A stack of two layers of electrons and holes

Fermions with the Coulomb interaction fill parallel planes, each with density 1/(πr_s²) and a neutralizing background in that plane, with no tunnelling. In Hartree units, we bound the ground-state energy per particle, ε, for d = 0.4, 1 and 2.

Layer | Height z | Charge | r_s | Flavours | Principal masses
1 | 0 | −1 | 1.5 | 2 | 1
2 | d | 1 | 1 | 2 | 5, 20

Bounds on ε are rounded outwards (lower ones down, upper ones up). Gaps and the trial's gain come from the printed numbers.

A layer with ν flavours has kinetic energy at least t = 1/(ν m r_s²), and its Fermi sea has the exchange energy −8/(3π√ν r_s), with m the masses' geometric mean and exchange reduced by the ellipse. From above, each layer is independently a sea, a polarized sea or a crystal (a polarized determinant of Gaussians on a triangular lattice). Let x be its share of the particles.

Layer | Share x | t | Exchange | Best state | Kinetic | Potential
1 | 4/13 | 0.22222 | −0.400 | sea | 0.2222 | −0.4001
2 | 9/13 | 0.05000 | −0.583 | crystal | 0.1794 | −0.9433
So Σxt = 0.10299 and ε ≤ −0.583.

From below (Onsager, Lieb–Narnhofer), smear each charge of layer i, and its background, over a ball of radius Rᵢ, and let zᵢⱼ be the layers' distances. By Newton's theorem that can only lower repulsion, and leaves attraction alone if Rᵢ + Rⱼ ≤ zᵢⱼ. The smeared energy is positive, once the self-energies 3x/(5R) are added. A sheet's potential is −2πn|z|, so unsmearing the backgrounds costs xᵢ⟨|zᵢⱼ + h − h′| − zᵢⱼ⟩/r_s,j² for each ordered pair of layers, h and h′ being heights in their balls. Within a layer that's 18xR/(35r_s²). For hollow shells 3/5 and 18/35 become 1/2 and 2/3.

d = 0.4 | 1 | 2
R | 0.162 | 0.238
R/r_s | 0.11 | 0.24
self-energy | 1.13960 | 1.74531
own background | 0.01139 | 0.08474
Opposite charges about touch for 1–2 (0.162 + 0.238 ≤ 0.4). No two layers' balls overlap. So ε ≥ 0.10299 − 2.88491 − 0.09613, which certifies −2.879.

d = 1 | 1 | 2
R | 0.43 | 0.57
R/r_s | 0.29 | 0.57
self-energy | 0.42934 | 0.72874
own background | 0.03024 | 0.20295
Opposite charges about touch for 1–2 (0.43 + 0.57 ≤ 1). No two layers' balls overlap. So ε ≥ 0.10299 − 1.15808 − 0.23319, which certifies −1.289.

d = 2 | 1 | 2
R | 1.04 | 0.96
R/r_s | 0.69 | 0.96
self-energy | 0.17751 | 0.43269
own background | 0.07314 | 0.34180
Opposite charges about touch for 1–2 (1.04 + 0.96 ≤ 2). No two layers' balls overlap. So ε ≥ 0.10299 − 0.61020 − 0.41494, which certifies −0.923.

ε ≥ | d = 0.4 | d = 1 | d = 2
equal shells | −2.508 (R = 0.2) | −1.174 (R = 0.5) | −0.949 (R = 0.95)
unequal shells | −2.426 | −1.164 | −0.936
unequal balls | −2.879 | −1.289 | −0.923
best gap/0.686, the trial's gain over Σxt | 269% | 85% | 50%